The size of the ground state of a Coulomb potential with delayed screening, from energies alone

In the continuum in three dimensions, H = −½∇² + V(r) in atomic units, with V(r) = −(1/r + 0.05)e^(−0.05r). Without its wavefunction, bound the ground state's kinetic energy ⟨T⟩, ⟨r²⟩, ⟨1/r⟩, the density at the origin, and the polarizability α, defined by the second-order shift −½αF² under a potential Fz. Each gap is relative to the middle of its interval.

Bounds are rounded outwards (lower ones down, upper ones up), and the least transition energy Δ is rounded down. Gaps and other percentages come from the printed numbers.

Validated node counts give −0.4982461 < E < −0.498246 for the ground state, and put the lowest p level above −0.1198903. So every dipole transition costs at least Δ = 0.378355. The Thomas–Reiche–Kuhn sum Σ(Eₙ − E)|⟨n|z|0⟩|² = 0.5 then gives ⟨r²⟩ ≤ 1.5/Δ ≤ 3.9646 and ⟨T⟩ ≥ 3Δ/4 ≥ 0.28376 (Bertlmann–Martin).

For any f, the ground-state energy E(δ) of H + δf is concave in δ, with slope ⟨f⟩ at 0. So ⟨f⟩ lies between (E(δ) − E)/δ and (E − E(−δ))/δ, which need only lower bounds on E(±δ) and the upper bound on E. A numerical wavefunction was used to choose the size of δ, but any δ gives valid bounds.

For f = T, which changes the mass:
δ | E(δ) above | lower | E(−δ) above | upper | gap
0.1 | −0.4527 | 0.45 | −0.5540 | 0.56 | 22%
0.02 | −0.488410 | 0.491 | −0.508483 | 0.512 | 4.2%
0.004 | −0.4962476 | 0.4996 | −0.5002607 | 0.5037 | 0.82%

For f = r², H − δf is unbounded below, which gives no upper bound:
δ | E(δ) above | lower
0.02 | −0.44633 | 2.59
0.004 | −0.486743 | 2.87
0.0008 | −0.4958771 | 2.961

For f = 1/r:
δ | E(δ) above | lower | E(−δ) above | upper | gap
0.05 | −0.449411 | 0.976 | −0.549575 | 1.027 | 5.1%
0.01 | −0.488280 | 0.996 | −0.508313 | 1.007 | 1.1%
0.002 | −0.4962449 | 1.0005 | −0.5002514 | 1.0027 | 0.22%

For f = V′ = (1/r² + 0.05/r + 0.0025)e^(−0.05r):
δ | E(δ) above | lower | E(−δ) above | upper | gap
0.02 | −0.46172 | 1.82 | −0.54290 | 2.24 | 21%
0.004 | −0.4903763 | 1.967 | −0.5064365 | 2.048 | 4.0%
0.0008 | −0.4966472 | 1.998 | −0.4998579 | 2.015 | 0.85%

From ⟨T⟩ ≤ 0.5037, Heisenberg's inequality gives ⟨r²⟩ ≥ 1.125/⟨T⟩ ≥ 2.2334, and its Coulomb version gives ⟨1/r⟩ ≤ √(⟨T⟩/0.5) ≤ 1.0037. The first is exact for a Gaussian and the second for an exponential. At the uncertified true values, ⟨T⟩ ≈ 0.50164, ⟨r²⟩ ≈ 2.9857 and ⟨1/r⟩ ≈ 1.0016, these two inequalities miss by 25% and at most 0.02%, while the sum rule misses ⟨r²⟩ by 33% and ⟨T⟩ by 43%.

Altogether 2.961 ≤ ⟨r²⟩ ≤ 3.9646. Since α = 2Σ|⟨n|z|0⟩|²/(Eₙ − E), Cauchy–Schwarz with the sum rule gives α ≥ ⟨r²⟩²/2.25 ≥ 3.8 (Kirkwood), and replacing each denominator by Δ gives α ≤ 2⟨r²⟩/(3Δ) ≤ 7.0. By Schwinger's identity, |ψ(0)|² = ⟨V′⟩/(2π) is between 0.3179 and 0.3207.

The same steps for other parameters, each with its own small δ:
- V = −(1/r + 0.02)e^(−0.02r) has Δ = 0.37563 and 0.2817 ≤ ⟨T⟩ ≤ 0.5023, so 2.239 ≤ ⟨r²⟩ ≤ 3.994, which miss the uncertified 2.9975 by 25% and 33%. Concavity gives ⟨r²⟩ ≥ 2.972, so 3.92 ≤ α ≤ 7.09.
- V = −(1/r + 0.1)e^(−0.1r) has Δ = 0.38533 and 0.2889 ≤ ⟨T⟩ ≤ 0.5078, so 2.215 ≤ ⟨r²⟩ ≤ 3.893, which miss the uncertified 2.9521 by 25% and 32%. Concavity gives ⟨r²⟩ ≥ 2.928, so 3.81 ≤ α ≤ 6.74.
- V = −(1/r + 0.4)e^(−0.4r) has Δ = 0.41144 and 0.3085 ≤ ⟨T⟩ ≤ 0.5431, so 2.071 ≤ ⟨r²⟩ ≤ 3.646, which miss the uncertified 2.7285 by 24% and 34%. Concavity gives ⟨r²⟩ ≥ 2.710, so 3.26 ≤ α ≤ 5.91.
- V = −(1/r + 1)e^(−r) has Δ = 0.24196 and 0.1814 ≤ ⟨T⟩ ≤ 0.5404, so 2.081 ≤ ⟨r²⟩ ≤ 6.2, which miss the uncertified 2.9515 by 29% and 110%. Concavity gives ⟨r²⟩ ≥ 2.933, so 3.82 ≤ α ≤ 17.1.